Spectral gap of a quantum graph with 13 vertices and 14 wires

The wires are AB, AC, BF, BH, CD, CJ, EF, EG, FK, GL of length 1; AI, BE, GH, HM of length 3. The Hamiltonian is −d²/dx², with ψ continuous and outgoing slopes that add up to zero at each vertex, so λ₁ = 0. Bound the gap λ₂. How far does it rise when two vertices are merged?

Bounds are rounded outwards (lower ones down, upper ones up). Percentages and ratios come from the printed bounds.

Cutting AB, AC, AI, CD, CJ, FK, GL or HM disconnects the graph, so rearrangement compares it only with an interval of the same length 22 (Nicaise): λ₂ ≥ π²/484 ≥ 0.0203.

From above, take ψ linear on each wire, with A = 5, B = 0, C = 7, D = 7, E = −3, F = −2, G = −4, H = −3, I = 9, J = 7, K = −2, L = −4, M = −6.

wire | ℓ | ∫ψ′² | ∫ψ | ∫ψ²
AB | 1 | 25 | 5/2 | 25/3
AC | 1 | 4 | 6 | 109/3
AI | 3 | 16/3 | 21 | 151
BE | 3 | 3 | −9/2 | 9
BF | 1 | 4 | −1 | 4/3
BH | 1 | 9 | −3/2 | 3
CD | 1 | 0 | 7 | 49
CJ | 1 | 0 | 7 | 49
EF | 1 | 1 | −5/2 | 19/3
EG | 1 | 1 | −7/2 | 37/3
FK | 1 | 0 | −2 | 4
GH | 3 | 1/3 | −21/2 | 37
GL | 1 | 0 | −4 | 16
HM | 3 | 3 | −27/2 | 63
all | 22 | 167/3 | 1/2 | 1337/3

With its mean removed, λ₂ ≤ (167/3)/(1337/3 − (1/2)²/22) = 14696/117653 ≤ 0.1250.

On all such functions, ∫ψ′² − 0.12∫ψ² has the diagonal (2.133, 3.093, 2.88, 0.96, 2.133, 2.88, 2.133, 1.387, 0.2133, 0.96, 0.96, 0.96, 0.2133) and the off-diagonals −1.02 for ℓ = 1 and −0.3933 for ℓ = 3. Of its pivots 2.13, 2.61, 2.30, 0.508, 2.07, 1.77, 1.44, 0.497, 0.0073, −12.6, 0.477, 0.167, 0.030, one is negative, so these functions' gap exceeds 0.12. The rest of a general ψ vanishes at the vertices, adds its energy without a cross term, and costs at least π²/9. By Cauchy–Schwarz, 1/λ₂ ≤ 1/0.12 + 9/π², so λ₂ ≥ 0.1081. Dividing the wires into equal elements, the same two arguments give:

length | nodes | lower | upper | width/upper | time
1 | 21 | 0.1154 | 0.1169 | 1.3% | 1 ms
1/2 | 43 | 0.11568 | 0.11603 | 0.30% | 2 ms
1/4 | 87 | 0.115727 | 0.115813 | 0.074% | 5 ms
1/8 | 175 | 0.115738 | 0.115761 | 0.020% | 20 ms

On a wire of length ℓ, a solution of energy k² is fixed by its end values, which allows an exact count. The number of levels below k² is Σ⌊kℓ/π⌋ plus the number of negative Gaussian pivots of the vertex matrix with diagonal Σ cot kℓ and off-diagonals −1/sin kℓ.

Here every kℓ is below π, so only the pivots count.

k | pivots, A to M | count
0.3402 | 6.26, 7.65, 6.77, 1.50, 6.07, 5.21, 4.21, 1.41, −0.020, 41.6, 1.39, 0.452, 0.00028 | 1
0.34021 | 6.26, 7.65, 6.77, 1.50, 6.07, 5.21, 4.21, 1.41, −0.020, 41.5, 1.39, 0.452, −5.6×10⁻⁶ | 2

The count alone gives 0.1157360 ≤ λ₂ ≤ 0.1157429, and its lower bound is 5.7 times the first one. The elements' best lower bound is sharper, so in all 0.115738 ≤ λ₂ ≤ 0.1157429.

Merging is one constraint, so the new gap lies between λ₂ and λ₃. The same count gives λ₃ ≤ 0.2111, and is repeated for eight of the 78 pairs, starting where the trial ψ differs most.

merged | trial ψ at its vertices | new λ₂ ≥ | new λ₂ ≤ | change of midpoint
I with M | 9, −6 | 0.16396 | 0.16397 | +42%
D with G | 7, −4 | 0.16796 | 0.16797 | +45%
H with J | −3, 7 | 0.18151 | 0.18152 | +57%
A with H | 5, −3 | 0.19751 | 0.19753 | +71%
F with M | −2, −6 | 0.12003 | 0.12004 | +3.7%
C with I | 7, 9 | 0.11773 | 0.11774 | +1.7%
E with K | −3, −2 | 0.11656 | 0.11657 | +0.71%
G with L | −4, −4 | 0.11584 | 0.11585 | +0.09%

Among these, the largest rise is 71%, for A with H.